19 + 5 unequal charges on the sphere S² with the logarithmic repulsion −ln r

24 classical particles lie on the unit sphere in ℝ³: 19 of kind A with charge q = 1 and 5 of kind B with charge q = 4. A pair at chord distance r has the energy qq′ times −ln r. Enclose the lowest total energy E₀.

Bounds are rounded outwards (lower ones down, upper ones up). Unless stated otherwise, gaps come from the printed bounds, and shares of the gap are rounded so that they add up.

With t = x·y = 1 − r²/2, two unit charges have f(t) = −½ ln(2 − 2t). The zonal polynomials of S² are P₁ = t, P₂ = (3t² − 1)/2, P₃ = (5t³ − 3t)/2, P₄ = (35t⁴ − 30t² + 3)/8, … By the addition theorem, Σ_ij z_i z_j P_k(t_ij) ≥ 0 for any weights z.

First take z = q. Then any h = Σ c_k P_k ≤ f with c₁, c₂, … ≥ 0 gives E₀ ≥ [1521c₀ − 99h(1)]/2, as Σq = 39 and Σq² = 99. That is the Delsarte–Yudin problem for M = 169/11 ≈ 15.364 equal particles. If their low multipoles vanished, a particle's partners would have Σ t^j = M⟨t^j⟩ − 1, with the uniform average ⟨t^j⟩, that is −1, 4.1212, −1, 2.0727, −1, 1.1948, … The best h of degree m touches f at the nodes t of their Gauss or Radau rule, with weights w, and proves 49.5 Σ w f. The table uses the unrounded t and w.
m | t (w) | f(t) | lower bound
1 | −0.070 (14.36) | −0.3802 | −270.4
2 | −1 (3.53), 0.234 (10.83) | −0.6931, −0.2136 | −235.7
3 | −0.619 (6.93), 0.443 (7.43) | −0.5876, −0.05360 | −221.39
4 | −1 (1.48), −0.381 (6.94), 0.525 (5.95) | −0.6931, −0.5080, 0.02543 | −217.70
5 | −0.830 (3.26), −0.202 (5.92), 0.561 (5.18) | −0.6488, −0.4387, 0.06524 | −216.65

A single h touches f at the same t for all pairs, whatever their charges. Instead give pairs of the kinds a and b their own h_ab = c_ab + Σ G_k[a, b] P_k ≤ f. If the matrices G_k are positive semidefinite, each multipole term T_k = ½ Σ_ij q_i q_j G_k[a_i, a_j] P_k(t_ij) is nonnegative, and E is a constant plus Σ_pairs qq′(f − h_ab) + Σ T_k. A certificate of degree 4, checked in interval arithmetic, is
h_AA = −0.22999 + 0.6701 P₁ + 0.2943 P₂ + 0.1471 P₃ + 0.0597 P₄
h_AB = −0.23668 + 0.6329 P₁ + 0.2461 P₂ + 0.0952 P₃ + 0.0255 P₄
h_BB = −0.24938 + 0.5978 P₁ + 0.2058 P₂ + 0.0627 P₃ + 0.0109 P₄
The G_k pass an exact positivity test, with determinants 2.3×10⁻⁵, 1.7×10⁻⁶, 0.00016, 4.8×10⁻⁷. The constant is qq′c_ab for each pair, less ½q² Σ_k G_k[a, a] for each particle:
E₀ ≥ 171 × (−0.22999) + 380 × (−0.23668) + 160 × (−0.24938) − 9.5 × 1.1712 − 40 × 0.8772 = −215.38189.

Semidefinite programs give the best certificates. The middle columns are the dual optimum's nearest shell with at least 0.05 partners, as t (partners), and are uncertified.
degree | A around A | A around B | B around B | lower bound | seconds
1 | 0.015 (18) | −0.069 (19) | −0.161 (4) | −269.8 | 0.04
2 | 0.351 (14.45) | 0.23 (13.38) | 0.093 (3.36) | −234.7 | 0.07
4 | 0.693 (7.89) | 0.495 (7.17) | 0.282 (2.49) | −215.37 | 0.1
6 | 0.788 (4.98) | 0.541 (6.79) | 0.265 (2.31) | −212.748 | 0.2
8 | 0.816 (3.78) | 0.589 (5.87) | 0.301 (1.77) | −211.956 | 0.2
13 | 0.82 (4.03) | 0.598 (4.47) | 0.312 (2.41) | −211.8670 | 0.5
22 | 0.821 (3.84) | 0.597 (4.94) | 0.311 (2.13) | −211.8660 | 1.0

The best of 800 numerical descents (point group Cs) has its nearest pairs in these ranges (up to four in a row).
pairs | t (partners) | energy of all such pairs
A around A | 0.85 to 0.77 (4), 0.56 to 0.25 (5.37), 0.05 to −0.34 (5.16), −0.5 to −0.7 (2.21) | −23.8149
A around B | 0.63 to 0.58 (4.2), 0.47 (0.2), 0.19 (0.4), 0.13 to 0.04 (3.2) | −138.7736
B around B | 0.35 to 0.31 (2), 0.22 (0.4), −0.19 (0.8), −0.67 (0.4) | −49.1995
So −211.8660 ≤ E₀ ≤ −211.7880. Relative to the correlation energy (the 74.46 saved over random positions), the gap is 6.5% with a single h of degree 5, and with matrices 78% at degree 1, 31% at 2, 4.8% at 4, 1.3% at 6, 0.23% at 8, 0.11% at 13 and 0.10% at 22.

From unrounded values, the last gap comes from f − h on AA pairs (25%), f − h on AB pairs (12%), T₉ (10%), f − h on BB pairs (7%) and other terms, each no larger (46% in all). In the degree-22 certificate, the top eigenvectors of G₁, G₂, …, times the charges, weight a B 3.69, 3.1, 2.28, 1.34, 0.36, −0.55, −1.24 times as much as an A, against the charge ratio 4.